Bound states of a waveguide junction with four leads

· ↑ · · ·
· A B · ↑
· C D E F
G H I J ·
K L M N →
· O · ↓ ·

The lettered columns are 3, 5, 3, 3 and 5 wide, and the rows, from the top, 3, 3, 4, 4 and 4 high. Each arrow continues its row or column to infinity. With hard walls, bound the eigenvalues λₙ of −∇² below the continuum.

Bounds are rounded outwards (lower ones down, upper ones up). Gaps and binding energies come from the printed numbers.

The leads are 3, 4 and 5 wide, so the continuum's edge is π²/25 = 0.3947842. Hersch's method gives each shared border its own number p, and adds p∫ψ² over that border to the energy on one side and −p∫ψ² on the other, which changes nothing in total. Each piece then separates into intervals with these Robin coefficients at their ends (∞ at walls), and λ₁ is at least the lowest piece's level. The table gives each interval's two coefficients and its ground state, with rounded constants and coordinates measured within the piece, and adds up the exact levels, each rounded down.

piece | x ends: ground state | y ends: ground state | level ≥
A | (∞, 0.12): sin(0.376x) | (−0.25, 0.54): sinh(0.173(3−y) + 0.33) | 0.141 − 0.030 = 0.111
B | (−0.12, ∞): sin(0.434(3−x)) | (−0.41, ∞): sinh(0.283(3−y)) | 0.188 − 0.081 = 0.107
C | (∞, 0.05): sin(0.343x) | (−0.16, 0.25): sinh(0.0958(3−y) + 0.40) | 0.117 − 0.010 = 0.107
D | (−0.05, 0.37): cos(0.257x + 0.19) | (−0.11, 0.41): sin(0.205(3−y) + 0.46) | 0.066 + 0.041 = 0.107
E | (−0.37, 0.65): sinh(0.341(3−x) + 0.58) | (−0.07, ∞): sin(0.475(3−y)) | −0.117 + 0.225 = 0.108
F | (−0.65, ∞): sinh(0.648(5−x)) | (∞, 0.54): sin(0.735y) | −0.420 + 0.539 = 0.119
G | (∞, −0.41): sinh(0.283x) | (0.07, ∞): sin(0.433(4−y)) | −0.081 + 0.187 = 0.106
H | (0.41, 0.02): sin(0.229x + 0.51) | (0.08, 0.16): cos(0.233y − 0.33) | 0.052 + 0.054 = 0.106
I | (−0.02, 0.25): cos(0.241x + 0.083) | (0.1, 0.11): cos(0.221y − 0.42) | 0.057 + 0.049 = 0.106
J | (−0.25, ∞): sin(0.282(3−x)) | (0.05, 0.07): cos(0.170y − 0.29) | 0.079 + 0.028 = 0.107
K | (∞, −0.34): sinh(0.0818x) | (∞, −0.07): sin(0.342y) | −0.007 + 0.117 = 0.110
L | (0.34, 0.1): cos(0.258x − 0.92) | (0.55, −0.08): sin(0.211y + 0.37) | 0.066 + 0.044 = 0.110
M | (−0.1, 0.18): sin(0.0896(3−x) + 0.46) | (∞, −0.1): sin(0.316y) | 0.008 + 0.099 = 0.107
N | (−0.18, 0.71): sin(0.178(3−x) + 0.25) | (0.99, −0.05): sin(0.280y + 0.28) | 0.031 + 0.078 = 0.109
O | (∞, ∞): sin(πx/5) | (∞, −0.55): sinh(0.535y) | 0.394 − 0.287 = 0.107

The leads at A and F, with p = −0.54, have π²/25 − 0.54² ≥ 0.103, the lead at N, with p = −0.71, has π²/16 − 0.71² ≥ 0.112 and the lead at N, with p = −0.99, has π²/9 − 0.99² ≥ 0.116. So λ₁ ≥ 0.103.

Cutting off a lead 1.5 widths down with a Robin wall of coefficient κ leaves a tail that costs at least its threshold minus κ². So λₙ is at least the smaller of that and the cut region's n-th level, which finite elements bound by Lehmann–Goerisch. The same functions, with tails that decay at the rate κ, give upper bounds. Binding is the edge minus the upper bound.

n | widest lead's κ | lower | upper | binding/edge | gap/binding
1 | 0.5273 | 0.116589 | 0.116590 | 70.5% | 0.00036%
2 | 0.3799 | 0.250403 | 0.250409 | 36.6% | 0.0042%
3 | 0.321 | 0.291662 | 0.291666 | 26.1% | 0.0039%

Neumann cuts at the arrows' tails (Robin ones in narrower leads) leave level 4 at or above 0.3984, so exactly three levels lie below the edge. The maps give the trial probabilities in percent (uncertified), with the sign of ψ, or ± where both signs matter.

n = 1, with under 1% in the leads:
 ·  2  1  ·  ·
 · 10  7  1 <1
 1 29 19  4  ·
 1 15  7  2  ·
 ·  1  ·  ·  ·

n = 2, with 2% in the leads:
  · −11  −4   ·   ·
  · −15 −13  −2  <1
 +2  ±9  ±4  −1   ·
 +4 +28  +3  <1   ·
  ·  +2   ·   ·   ·

n = 3, with 3% in the leads:
  ·  −7  −1   ·   ·
  ·  −9  ±1  +1  <1
 −4 −13 +15 +12   ·
 −3  ±6 +12 +13   ·
  ·  <1   ·   ·   ·